The one-dimensional exponential model of H₃

Three electrons on a continuous line repel by w(r) = exp(−r/3), in atomic units. Fixed nuclei of charges 1, 1 and 1 at x = −1.5, 0 and 1.5 attract each with v(x) = −exp(−|x + 1.5|/3) − exp(−|x|/3) − exp(−|x − 1.5|/3). E is the lowest doublet. Nuclear repulsion is not included.

Bounds, including those on v, orbital energies and Onsager's cost, are rounded outwards (lower ones down, upper ones up). Gaps and the percentage recovered come from the printed numbers.

Cutting the line at ±12 with Neumann conditions can only lower E, and v ≥ −0.060 outside. With one, two or three electrons out there, their repulsion dropped and the rest bounded as below, the energy is at least −3.135 − 0.060 = −3.195, −1.900 − 2 × 0.060 = −2.020 or −3 × 0.060 = −0.180. So a lower bound for |x| < 12 holds on the whole line, up to −3.195.

At the nuclei, v(0) = −exp(−0.5) − 1 − exp(−0.5) = −2.213 and v(1.5) = −exp(−1) − exp(−0.5) − 1 = −1.974. Inside the cuts, orbitals 1 to 5 have energies of at least −1.900, −1.441, −1.014, −0.684, −0.455. Dropping w gives E ≥ −2 × 1.900 − 1.441 = −5.241.

Onsager: w is positive definite, so the three electrons with countercharges 0.8, 0.7 and 0.8 at −1.5, 0 and 1.5 have energy ≥ 0, self-terms included. In place of their repulsion, v becomes −0.2 exp(−|x + 1.5|/3) − 0.3 exp(−|x|/3) − 0.2 exp(−|x − 1.5|/3), at a cost of ½(3 + 0.8² + 0.7² + 0.8²)w(0) + 1.12w(1.5) + 0.64w(3) ≤ 3.300. The new levels inside the cuts give E ≥ −2 × 0.395 − 0.193 − 3.300 = −4.283, recovering 58% of w's effect (about 1.64).

A preliminary trial state gives E ≤ −3.6. Bazley's inequality w ≥ P[P(w + c)⁻¹P]⁻¹P − c holds for any projection P and shift c > 0. If P keeps the orbital products with energy under the cutoff −3.6 + 3c, all others stay at or above −3.6, and a finite matrix gives the bound. Projected singly, the pairs in the orbitals (1,1,2), even or odd under exchange, would trade means for harmonic means:
pair | number | ⟨w⟩ | 1/⟨1/(w + 0.05)⟩ − 0.05
(1,1) even | 1 | 0.703 | 0.649
(1,2) odd | 1.5 | 0.588 − 0.110 ≈ 0.478 | 0.432
(1,2) even | 0.5 | 0.588 + 0.110 ≈ 0.698 | 0.639
First order is about −5.241 + 0.703 + 1.5 × 0.478 + 0.5 × 0.698 ≈ −3.472. The cutoff −3.45 keeps 27 doublets and gives −3.609. The best trial state's main configurations in the first eight orbitals have these uncertified weights.
orbitals | energy | in that matrix's lowest state | in the best trial state
(1,1,2) | −2 × 1.900 − 1.441 = −5.241 | 0.8205 | 0.8120
(1,2,3) | −1.900 − 1.441 − 1.014 = −4.355 | 0.0915 | 0.0951
(1,1,4) | −2 × 1.900 − 0.684 = −4.484 | 0.0847 | 0.0879
(1,3,4) | −1.900 − 1.014 − 0.684 = −3.598 | 0.0020 | 0.0025
(2,2,4) | −2 × 1.441 − 0.684 = −3.566 | 0.0006 | 0.0008
(2,3,3) | −1.441 − 2 × 1.014 = −3.469 | 0.0003 | 0.0004
(1,2,5) | −1.900 − 1.441 − 0.455 = −3.796 | 0.0003 | 0.0003
all others | – | 0.0001 | 0.0010

Rayleigh–Ritz with walls at ±12 gives upper bounds, and gaps are relative to w's effect, 1.64.
c | cutoff | Neumann states | lower | upper | gap | time
0.05 | −3.45 | 27 | −3.6089 | −3.6008 | 0.49% | 50 ms
0.3 | −2.7 | 77 | −3.6052 | −3.6019 | 0.20% | 40 ms
0.7 | −1.5 | 285 | −3.6038 | −3.6025 | 0.079% | 80 ms
1.5 | 0.9 | 1382 | −3.60311 | −3.60276 | 0.021% | 0.99 s
With fewer states, Neumann cuts at ±3 give −3.766 inside but only −4.397 outside, and walls there give −3.269. Neumann cuts at ±7 give −3.605 inside and −3.451 outside, and walls there give −3.602. Altogether −3.60311 ≤ E ≤ −3.60276.

Moving the three nuclei gives:
spacings | nuclear repulsion | that plus E
0.5, 0.5 | 2w(0.5) + w(1) = 2.4095 | [−1.6518, −1.6507]
1, 1 | 2w(1) + w(2) = 1.9465 | [−1.90584, −1.90498]
1.5, 1.5 | 2w(1.5) + w(3) = 1.580941 | [−2.02217, −2.02181]
2, 2 | 2w(2) + w(4) = 1.2904 | [−2.06253, −2.06167]
3, 3 | 2w(3) + w(6) = 0.8711 | [−2.04820, −2.04779]
So along this path the total has a local minimum between (1.5, 1.5) and (3, 3).